Heat-bath dynamics of a binary source with two bits of memory

A doubly infinite stationary sequence of bits continues with a 1 after 00, 01, 10 and 11 with probabilities 2/3, 2/3, 2/3 and 3/4. At rate 1 each site is redrawn given all the others. Bound the generator's gap Δ in equilibrium.

All bounds are rounded outwards (lower ones down, upper ones up), and net rates are rounded down. The percentage width comes from the printed bounds, as does the percentage after “at least”, which is rounded down.

Minus the generator is H = Σhᵢ, with projectors hᵢ = 1 − (conditional average over site i). In each context, with a dot for that site, the odds of 0:1 are
1:2 in 00·00 00·01 10·00 10·01
2:3 in 00·10 01·00 01·01 10·10
4:9 in 00·11 10·11 11·00 11·01
16:27 in 01·10
32:81 in 01·11 11·10
64:243 in 11·11

Path coupling gives Δ ≥ κ if a one-site difference between two copies always heals faster, by κ, than it spreads. It spreads to a neighbour at the difference of that neighbour's two flip rates. The worst contexts, one for each net rate:
context | healing rate | spreading rates at offsets −2,−1,1,2 | net
0111·1111 | 1 | 432/4859, 396/3991, 396/3991, 2592/34691 | 0.637
0111·1110 | 1 | 432/4859, 396/3991, 396/3991, 432/4859 | 0.623
0011·1111 | 1 | 6/65, 66/565, 396/3991, 2592/34691 | 0.616
0011·1110 | 1 | 6/65, 66/565, 396/3991, 432/4859 | 0.602
0011·1100 | 1 | 6/65, 66/565, 66/565, 6/65 | 0.581
So Δ ≥ 0.581.

H² is H plus anticommutators, and only nearby ones can be negative. They obey {hᵢ,hⱼ} ≥ −c(hᵢ + hⱼ), with c the largest canonical correlation below 1 between the two sites, given the rest. The leading cases at each distance, one for each nonzero value:
context | joint weights | c²
00··00 | [[1,2], [2,3]] | 1²/(3·5·3·5) = 1/225
00··10 | [[8,12], [16,27]] | 24²/(20·43·24·39) = 2/2795
00··11 | [[16,36], [32,81]] | 144²/(52·113·48·117) = 12/19097
01··10 | [[64,96], [96,243]] | 6336²/(160·339·160·339) = 4356/319225
01··11 | [[128,288], [192,729]] | 38016²/(416·921·320·1017) = 26136/2254915
11··11 | [[256,576], [576,2187]] | 228096²/(832·2763·832·2763) = 156816/15928081
00·1·00 | [[8,12], [12,27]] | 72²/(20·39·20·39) = 36/4225
00·1·10 | [[64,108], [96,243]] | 5184²/(172·339·160·351) = 0.00821
00·1·11 | [[128,324], [192,729]] | 31104²/(452·921·320·1053) = 0.00690
01·1·10 | [[512,864], [864,2187]] | 373248²/(1376·3051·1376·3051) = 0.00790
01·1·11 | [[1024,2592], [1728,6561]] | 2239488²/(3616·8289·2752·9153) = 0.00664
11·1·11 | [[2048,5184], [5184,19683]] | 13436928²/(7232·24867·7232·24867) = 0.00558
So c ≤ 66/565 and 6/65 at distances 1 and 2: H² ≥ (1 − 2Σc)H gives Δ ≥ 0.581.

The transfer matrix on 00, 01, 10, 11 is [[4,8,0,0], [0,0,4,8], [4,8,0,0], [0,0,3,9]]/12. From x(x − 1)(36x² − 3x − 2) = 0 its top eigenvalue is 1, with left vector (3, 6, 6, 16) and right (1, 1, 1, 1). So P(000) = 1/31, P(001) = 2/31, P(010) = 2/31, P(011) = 4/31, P(100) = 2/31, P(101) = 4/31, P(110) = 4/31, P(111) = 12/31.

Upper bounds. A test function Σₓe^(ikx)uₓ gives Δ ≤ f/S, its Dirichlet form over its variance, per site. Below, [w] is 1 where the string w occurs and 0 elsewhere. For u = [0] at k = 0, f sums probability × rate × |change|² over one direction of each move that contributes: 0(1→0)0 2/31 × 1/3 × 1; 0(1→0)10 1/31 × 2/5 × 1; 0(1→0)11 3/31 × 4/13 × 1; 01(1→0)0 1/31 × 2/5 × 1; 01(1→0)10 3/124 × 16/43 × 1; 01(1→0)11 9/124 × 32/113 × 1; 11(1→0)0 3/31 × 4/13 × 1; 11(1→0)10 9/124 × 32/113 × 1; 11(1→0)11 27/124 × 64/307 × 1. S is the Fourier sum of the covariances at all distances, and both come from unrounded values. The best few distinct bounds from each length of string, with k the best multiple of π/2 or π/3 for each u:
u | mean | covariance at distance 0, 1, … | k | S | f | Δ ≤
[0] | 9/31 | 198/961, 12/961, 12/961 | 0 | 0.2616 | 0.2024 | 0.774
[01] | 6/31 | 150/961, −36/961, 16/2883 | π | 282/1147 | 0.288 | 1.18
[11] | 16/31 | 240/961, 116/961, 23/961 | 0 | 0.5623 | 0.4674 | 0.832
[101] | 4/31 | 108/961, −16/961, 104/8649 | π | 604/3441 | 0.2002 | 1.15
[111] | 12/31 | 228/961, 135/961, 261/3844 | 0 | 0.6940 | 0.6415 | 0.925
[1111] | 9/31 | 198/961, 513/3844, 0.0790, 0.0382 | 0 | 0.730 | 0.751 | 1.03
Optimizing u on 3, 4, 5, 7, 9 sites (4, 8, 16, 64, 256 parameters, 0.7 s) gives Δ ≤ 0.768176, 0.768170, 0.768168, 0.768168, 0.768168 at k = 0.

Lower bounds. Let εₘ be the least nonzero level of m consecutive terms with the worst fixed boundary. Terms more than 2 apart commute, so their products are ≥ 0, and ‖h‖ ≤ 1. Squaring the block and adding its translates, as Knabe did, then gives Δ ≥ (mεₘ − 2²)/(m − 2). Gosset and Mozgunov's weights j(m + 1 − j) on the terms give (225/196)(ε₈ − 8/15) at m = 8. A semidefinite program also finds a γ for which H² − γH splits into positive m-term pieces and positive distant products, so Δ ≥ γ.
m | largest matrix | εₘ ≥ | that boundary | Knabe | Gosset–Mozgunov | unknowns in the program | γ | seconds
3 | 8 | 0.8507 | 01…10 | none | none | 96 | 0.76785 | 0.1
4 | 16 | 0.8276 | 01…10 | none | none | 448 | 0.768093 | 0.2
5 | 32 | 0.8137 | 01…10 | 0.0228 | none | – | not run | 0.02
6 | 64 | 0.8041 | 01…10 | 0.206 | 0.0111 | – | not run | 0.04
7 | 128 | 0.7973 | 01…10 | 0.316 | 0.186 | – | not run | 0.2
8 | 256 | 0.7922 | 01…10 | 0.3896 | 0.297 | – | not run | 0.7

So 0.768093 ≤ Δ ≤ 0.768168, a width of 0.0098% of the upper bound. The level ε₈ exceeds Δ by at least 3.1%.